Casimir inequalities for a spin-½ Heisenberg strip with two sites, one pentagon and one hexagon per cell

Each cell n ∈ ℤ has spins aₙ and bₙ of length ½ (ħ = 1), and

H = Σₙ [aₙ·bₙ + bₙ·aₙ₊₁ + aₙ·aₙ₊₂].

Bound the ground-state energy per cell, e, in exact rationals by adding angular momenta.

Bounds and percentage ranges are rounded outwards (lower ends down, upper ends up), but a fraction's decimal after ≈ is rounded to the nearest. The gap and percentages come from the printed bounds.

Averaged over n, let x = ⟨aₙ·bₙ + bₙ·aₙ₊₁⟩/2 and y = ⟨aₙ·aₙ₊₂⟩, so that e = 2x + y. A block here is two groups of spins, with one coupling inside each and one between them. The pairs in a group of total length A add up to [A(A + 1) − Σs(s + 1)]/2, and groups of lengths A ≥ B have a scalar product in [−B(A + 1), AB]. A block's lowest level, averaged over its images under the lattice's symmetries, is a linear inequality on the means, and a linear program combines these.

Single bonds give x ≥ −3/4 and y ≥ −3/4, so e ≥ −3/2 − 3/4 = −9/4 = −2.25.

Blocks of three spins:
- b₁·(a₁ + a₂) ≥ −½×(1 + 1), so x ≥ −1/2 (the last optimum had −3/4).
- a₁·(b₁ + a₃) ≥ −½×(1 + 1), so x + y ≥ −1 (was −3/2).
Then e = x + (x + y) ≥ −1/2 − 1 = −3/2 = −1.5. An optimal point is x = −1/2, y = −1/2.

Blocks of four spins:
- a₃·(a₁ + b₂ + b₃) ≥ −½×(3/2 + 1), so 2x + y ≥ −5/4 (was −3/2).
Then e = (2x + y) ≥ −5/4 = −1.25. An optimal point is x = −5/12, y = −5/12. Such blocks of five or six gain nothing in x and y alone.

Bring in the uncoupled p = ⟨aₙ·aₙ₊₁⟩, which must cancel in the end:
- a₃·(a₁ + b₂ + b₃ + a₅) ≥ −½×(2 + 1), so x + y ≥ −3/4 (was −5/6).
- (a₁ + b₁ + a₂)² ≥ 3/4 (spin ½ or more) puts its three pairs' sum at or above (3/4 − 3×3/4)/2, so 2x + p ≥ −3/4.
- With a₁ + a₃ of length 0 or 1, −2 a₂·(a₁ + a₃) + a₁·a₃ is at least 0 − 3/4 = −3/4 or −1 + 1/4 = −3/4, so y − 4p ≥ −3/4.
Then e = (6/7)(x + y) + (4/7)(2x + p) + (1/7)(y − 4p) ≥ −9/14 − 3/7 − 3/28 = −33/28 ≈ −1.1786. An optimal point is x = −3/7, y = −9/28, p = 3/28.

Bring in the uncoupled q = ⟨bₙ·bₙ₊₁⟩ and r = ⟨aₙ·bₙ₊₁ + bₙ·aₙ₊₂⟩/2, which must cancel in the end:
- With b₂ + a₃ of length 0 or 1, 2 (b₂ + a₃)·(a₁ + a₂ + b₃) + 5 b₂·a₃ is at least 0 − 15/4 = −15/4 or −5 + 5/4 = −15/4, so 9x + 2y + 2p + 2q + 2r ≥ −15/4.
- With a₁ + b₁ of length 0 or 1, −2 b₂·(a₁ + b₁) + a₁·b₁ is at least 0 − 3/4 = −3/4 or −1 + 1/4 = −3/4, so x − 2q − 2r ≥ −3/4.
Then e = (2/3)(x + y) + (2/15)(9x + 2y + 2p + 2q + 2r) + (2/15)(x − 2q − 2r) + (1/15)(y − 4p) ≥ −1/2 − 1/2 − 1/10 − 1/20 = −23/20 = −1.15. An optimal point is x = −2/5, y = −7/20, p = 1/10, q = 1/10, r = 3/40.

All two-group blocks of up to six among nine consecutive spins (ordered a₁, b₁, a₂, …), with 12 unknowns, give e ≥ −155/142 ≈ −1.0915 from 10 inequalities, a separate certificate that is not printed. The uncoupled p, q and r were picked with hindsight, by trying subsets of the means in this program's certificate.

From above, take products of blocks in which two groups at full length are coupled to their least total spin. The projection theorem gives the moments, and a bond between blocks has their product. Periods of 1, 2, 3 and 4 cells were searched.
- Single spins, repeated every four cells: point a₁, a₂, b₃, b₄ up and b₁, b₂, a₃, a₄ down. Then x = (−6×1/4 + 2×1/4)/8 = −1/8 and y = −1/4, so e ≤ −1/2 = −0.5.
- Pairs, repeated every cell: couple a₁ with b₁ to a singlet, so that ⟨a₁·b₁⟩ = −3/4. Then x = (−3/4 + 0)/2 = −3/8 and y = 0, so e ≤ −3/4 = −0.75.
- Up to five spins: nothing lower was found.

Numerically, weighted clusters of 13 spins certify e ≥ −0.973 (0.6 s for the best cluster tried), and a matrix-product state of bond dimension 32 certifies e ≤ −0.932 (1 s). The gap between the rational bounds −155/142 (from all two-group blocks) and −3/4 is 0.342, about 37% of |e| ≈ 0.932. By the numerical bounds, the rational lower bound's own error is 34 to 47% of that gap.

The matrix-product state has x = −0.3445, y = −0.2439, p = 0.0580, q = 0.0644 and r = 0.0687 (uncertified). Its excess over −23/20 is the sum of each inequality's slack times its multiplier:

inequality | slack | multiplier | product
x + y ≥ −3/4 | 0.1616 | 2/3 | 0.1077
9x + 2y + 2p + 2q + 2r ≥ −15/4 | 0.5439 | 2/15 | 0.0725
x − 2q − 2r ≥ −3/4 | 0.1393 | 2/15 | 0.0186
y − 4p ≥ −3/4 | 0.2741 | 1/15 | 0.0183

These products, from the rounded means, add up to 0.2171.

With coupling J on the y bonds, e = 2x + Jy. Keep to coupled pairs. Other blocks then matter too:
- a₃·(a₁ + a₅) ≥ −½×(1 + 1), so y ≥ −1/2.

J | optimal x, y | e ≥
0 to 2 | −1/2, −1/4 | −1 − (1/4)J
2 to 4 | −1/4, −1/2 | −1/2 − (1/2)J